Keeping one direction of a positive remainder for a Hulthén potential with exponential terms

(a) A particle in three dimensions has H = −∇² + V with V = −16/(e^r − 1) + 2e^(−2r) (ħ²/2m = 1). E₀ is its lowest energy. Compare V with a solvable potential, then improve that bound by the Cauchy–Schwarz inequality.
(b) As in (a), with V = −16/(e^r − 1) + 4e^(−2r).
(c) As in (a), with V = −16/(e^r − 1) + 16e^(−2r).

Bounds are rounded outwards (lower ones down, upper ones up). Percentages come from the rounded numbers as printed.

(a) The ground state has no node, so work among s states. On u = rψ, with u(0) = 0, H acts as −u″ + Vu. Put z = 1 − e^(−r) ∈ (0, 1), so that z′ = 1 − z and V = −16/z + 18 − 4z + 2z².

With the Hulthén potential V₀ = −16/z, H₀ has levels eₙ = −(16 + (n + 1)²)²/(2n + 2)² while (n + 1)² < 16, and a continuum from −16. It has φ = z e^(−15r/2) at energy e₀ = −289/4 and a gap Δ = 189/4 above it. The remainder P = V − V₀ − 16 is nonnegative,
  V − V₀ − 16 = 2 − 4z + 2z² = 2(1 − z)² ≥ 0
and dropping it gives E₀ ≥ −289/4 + 16 = −225/4.

Keep instead P ≥ |Pφ⟩⟨Pφ|/⟨P⟩ and H₀ ≥ e₀ + Δ(1 − |φ⟩⟨φ|). Their sum exceeds e₀ by at least the lower eigenvalue δ of a 2 × 2 matrix on the span of φ and Pφ, with trace Δ + ⟨P²⟩/⟨P⟩ and determinant Δ⟨P⟩. Averaging over the normalized φ², ⟨zⁿ⁺¹⟩/⟨zⁿ⟩ = (n + 3)/(n + 18), so ⟨z⟩ = 1/6, ⟨z²⟩ = 2/57, ⟨z³⟩ = 1/114 and ⟨z⁴⟩ = 1/399. Then
  ⟨P⟩ = ⟨2 − 4z + 2z²⟩ = 2 − 2/3 + 4/57 = 80/57
  ⟨P²⟩ = ⟨4 − 16z + 24z² − 16z³ + 4z⁴⟩ = 4 − 8/3 + 16/19 − 8/57 + 4/399 = 272/133
  trace = 189/4 + (272/133)/(80/57) = 6819/140 and determinant = 1260/19
so E₀ ≥ −225/4 + δ = −225/4 + 6819/280 − √((6819/280)² − 1260/19) > −54.84814. From above, φ itself gives E₀ ≤ −225/4 + 80/57 = −12505/228 < −54.84649.

So −54.84814 ≤ E₀ ≤ −54.84649, a gap of 0.0030% of the binding energy. Numerically (uncertified) E₀ ≈ −54.847546. On the same scale the lower bounds −56.25000 and −54.84814 miss it by 2.6% and 0.0011%, and the upper by 0.0019%. The projection recovers 99.96% of what dropping P lost.

(b) Put z = 1 − e^(−r) ∈ (0, 1), so that z′ = 1 − z and V = −16/z + 20 − 8z + 4z².

With the Hulthén potential V₀ = −16/z, H₀ has levels eₙ = −(16 + (n + 1)²)²/(2n + 2)² while (n + 1)² < 16, and a continuum from −16. It has φ = z e^(−15r/2) at energy e₀ = −289/4 and a gap Δ = 189/4 above it. The remainder P = V − V₀ − 16 is nonnegative,
  V − V₀ − 16 = 4 − 8z + 4z² = 4(1 − z)² ≥ 0
and dropping it gives E₀ ≥ −289/4 + 16 = −225/4.

Averaging over the normalized φ², ⟨zⁿ⁺¹⟩/⟨zⁿ⟩ = (n + 3)/(n + 18), so ⟨z⟩ = 1/6, ⟨z²⟩ = 2/57, ⟨z³⟩ = 1/114 and ⟨z⁴⟩ = 1/399. Then
  ⟨P⟩ = ⟨4 − 8z + 4z²⟩ = 4 − 4/3 + 8/57 = 160/57
  ⟨P²⟩ = ⟨16 − 64z + 96z² − 64z³ + 16z⁴⟩ = 16 − 32/3 + 64/19 − 32/57 + 16/399 = 1088/133
  trace = 189/4 + (1088/133)/(160/57) = 7023/140 and determinant = 2520/19
so E₀ ≥ −225/4 + δ = −225/4 + 7023/280 − √((7023/280)² − 2520/19) > −53.44975. From above, φ itself gives E₀ ≤ −225/4 + 160/57 = −12185/228 < −53.44298.

Take u = (1 − z/2)φ with φ = z e^(−7r), so that u′/φ = 1/z − 9 + 9z/2. Averaging over the normalized φ², ⟨zⁿ⁺¹⟩/⟨zⁿ⟩ = (n + 3)/(n + 17), so ⟨1/z²⟩ = 120, ⟨1/z⟩ = 8, ⟨z⟩ = 3/17, ⟨z²⟩ = 2/51, ⟨z³⟩ = 10/969 and ⟨z⁴⟩ = 1/323. Then
  norm = ⟨1 − z + z²/4⟩ = 1 − 3/17 + 1/102 = 5/6
  kinetic = ⟨1/z² − 18/z + 90 − 81z + 81z²/4⟩ = 120 − 144 + 90 − 243/17 + 27/34 = 105/2
  potential = ⟨−16/z + 36 − 32z + 17z² − 6z³ + z⁴⟩ = −128 + 36 − 96/17 + 2/3 − 20/323 + 1/323 = −4949/51
and E₀ ≤ (105/2 − 4949/51)/(5/6) = −4543/85 < −53.44705.

So −53.44975 ≤ E₀ ≤ −53.44705, a gap of 0.0051% of the binding energy. Numerically (uncertified) E₀ ≈ −53.447234. On the same scale the lower bounds −56.25000 and −53.44975 miss it by 5.2% and 0.0047%, and the upper bounds −53.44298 and −53.44705 by 0.0080% and 0.00034%. The projection recovers 99.9% of what dropping P lost.

(c) Put z = 1 − e^(−r) ∈ (0, 1), so that z′ = 1 − z and V = −16/z + 32 − 32z + 16z².

With the Hulthén potential V₀ = −16/z, H₀ has levels eₙ = −(16 + (n + 1)²)²/(2n + 2)² while (n + 1)² < 16, and a continuum from −16. It has φ = z e^(−15r/2) at energy e₀ = −289/4 and a gap Δ = 189/4 above it. The remainder P = V − V₀ − 16 is nonnegative,
  V − V₀ − 16 = 16 − 32z + 16z² = 16(1 − z)² ≥ 0
and dropping it gives E₀ ≥ −289/4 + 16 = −225/4.

Averaging over the normalized φ², ⟨zⁿ⁺¹⟩/⟨zⁿ⟩ = (n + 3)/(n + 18), so ⟨z⟩ = 1/6, ⟨z²⟩ = 2/57, ⟨z³⟩ = 1/114 and ⟨z⁴⟩ = 1/399. Then
  ⟨P⟩ = ⟨16 − 32z + 16z²⟩ = 16 − 16/3 + 32/57 = 640/57
  ⟨P²⟩ = ⟨256 − 1024z + 1536z² − 1024z³ + 256z⁴⟩ = 256 − 512/3 + 1024/19 − 512/57 + 256/399 = 17408/133
  trace = 189/4 + (17408/133)/(640/57) = 8247/140 and determinant = 10080/19
so E₀ ≥ −225/4 + δ = −225/4 + 8247/280 − √((8247/280)² − 10080/19) > −45.154. From above, φ itself gives E₀ ≤ −225/4 + 640/57 = −10265/228 < −45.021.

The state u = z e^(−ar) has ⟨zⁿ⁺¹⟩/⟨zⁿ⟩ = (n + 3)/(2a + n + 3), and kinetic energy a(a + 1). So ⟨H⟩ = a(a + 1) − 16(a + 1) + 32 − 96/(2a + 3) + 96/((a + 2)(2a + 3)), which has a minimum near a = 7.25, and a = 22/3 gives E₀ ≤ 550/9 − 400/3 + 32 − 288/53 + 216/371 < −45.073.

So −45.154 ≤ E₀ ≤ −45.073, a gap of 0.18% of the binding energy. Numerically (uncertified) E₀ ≈ −45.0931. On the same scale the lower bounds −56.250 and −45.154 miss it by 25% and 0.14%, and the upper bounds −45.021 and −45.073 by 0.16% and 0.045%. The projection recovers 99.5% of what dropping P lost.